The fourth gap of the optical superlattice −1.5 cos 6x − 1.5 cos 8x

An atom on the infinite line has H = −d²/dx² + V with V = −1.5 cos 6x − 1.5 cos 8x, of period π, in recoil units. Bound the gap between bands 4 and 5.

Bounds are rounded outwards (lower ones down, upper ones up). Percentages, and bounds on the gap for this V, come from the printed numbers.

V is even, so by Floquet theory gap n lies between the levels aₙ and bₙ that grow out of cos nx and sin nx. Here they are a₄ and b₄, of period π. Adding the amplitudes gives V ≥ v = −3.

a₄ is the third level among 1, cos 2x, cos 4x, …, where
V × 1 = −1.5 cos 6x − 1.5 cos 8x
V cos 2x = −0.75 cos 4x − 0.75 cos 6x − 0.75 cos 8x − 0.75 cos 10x
V cos 4x = −0.75 cos 2x − 0.75 cos 4x − 0.75 cos 10x − 0.75 cos 12x
Twice the mean of f(H − E)g, for f and g up to cos 4x, is the matrix

  [−2E, 0, 0]
  [0, 4 − E, −0.75]
  [0, −0.75, 15.25 − E]

At E = 15.3 its pivots in Gaussian elimination (exact in sign) are −30.6, −11.3 and −0.000221. As three are negative, min–max gives a₄ < 15.3. On the omitted waves H − E ≥ q² + v − E, where q ≥ 6 is the wave number. So the Schur complement is at least the matrix minus Σ uuᵀ/(q² + v − E), with u each wave's column of couplings. For the lower bound take E = 15.289:

omitted | u | denominator
cos 6x | (−1.5, −0.75, 0) | 36 − 3 − 15.289 = 17.711
cos 8x | (−1.5, −0.75, 0) | 64 − 3 − 15.289 = 45.711
cos 10x | (0, −0.75, −0.75) | 100 − 3 − 15.289 = 81.711
cos 12x | (0, 0, −0.75) | 144 − 3 − 15.289 = 125.711

The entries that change are
(1, 1): −30.578 − 2.25/17.711 − 2.25/45.711 ≈ −30.7542620
(1, 2): 0 − 1.125/17.711 − 1.125/45.711 ≈ −0.0881310
(2, 2): −11.289 − 0.5625/17.711 − 0.5625/45.711 − 0.5625/81.711 ≈ −11.3399495
(2, 3): −0.75 − 0.5625/81.711 ≈ −0.7568840
(3, 3): −0.039 − 0.5625/81.711 − 0.5625/125.711 ≈ −0.0503586

The pivots become −30.8, −11.3 and 0.000161. As only two are negative, a₄ ≥ 15.289.

b₄ is the second level among sin 2x, sin 4x, sin 6x, …, where
V sin 2x = 0.75 sin 4x + 0.75 sin 6x − 0.75 sin 8x − 0.75 sin 10x
V sin 4x = 0.75 sin 2x + 0.75 sin 4x − 0.75 sin 10x − 0.75 sin 12x
V sin 6x = 0.75 sin 2x − 0.75 sin 12x − 0.75 sin 14x
Up to sin 6x the matrix is

  [4 − E, 0.75, 0.75]
  [0.75, 16.75 − E, 0]
  [0.75, 0, 36 − E]

At E = 16.794 its pivots are −12.8, −3.41×10⁻⁵ and 76.0. As two are negative, b₄ < 16.794. For the lower bound take E = 16.781:

omitted | u | denominator
sin 8x | (−0.75, 0, 0) | 64 − 3 − 16.781 = 44.219
sin 10x | (−0.75, −0.75, 0) | 100 − 3 − 16.781 = 80.219
sin 12x | (0, −0.75, −0.75) | 144 − 3 − 16.781 = 124.219
sin 14x | (0, 0, −0.75) | 196 − 3 − 16.781 = 176.219

The entries that change are
(1, 1): −12.781 − 0.5625/44.219 − 0.5625/80.219 ≈ −12.80073
(1, 2): 0.75 − 0.5625/80.219 ≈ 0.74299
(2, 2): −0.031 − 0.5625/80.219 − 0.5625/124.219 ≈ −0.04254
(2, 3): 0 − 0.5625/124.219 ≈ −0.00453
(3, 3): 19.219 − 0.5625/124.219 − 0.5625/176.219 ≈ 19.21128

The pivots become −12.8, 0.000585 and 16.7. As only one is negative, b₄ ≥ 16.781.

So 1.481 ≤ b₄ − a₄ ≤ 1.505. With other numbers of waves in each sector:

waves | a₄ | b₄ | uncertainty/gap | time
3 | [15.289, 15.300] | [16.781, 16.794] | 1.6% | 2 ms
4 | [15.289, 15.300] | [16.781, 16.794] | 1.6% | 2 ms
5 | [15.289, 15.300] | [16.7817, 16.7863] | 1.0% | 2 ms
6 | [15.2894, 15.2939] | [16.78189372, 16.78189449] | 0.30% | 2 ms
7 | [15.28951811, 15.28951869] | [16.78189372, 16.78189448] | 9.0×10⁻⁵% | 2 ms

The gap therefore lies in [1.49237503, 1.49237637].

Perturbatively, a₄ − b₄ is about twice the amplitude for scattering from wave number −4 to 4. Keeping only forward steps:
−4 → 4: −0.75
Twice that is about −1.50, which is 1.01 times the true value.

Changing one amplitude:

amplitude of cos 8x | a₄ − b₄
1.5 | [1.49, 1.50]
0 | 0, as the period shortens
−0.75 | [−0.747, −0.746]
−1.5 | [−1.50, −1.49]
−3 | [−2.99, −2.98]
−4.5 | [−4.48, −4.47]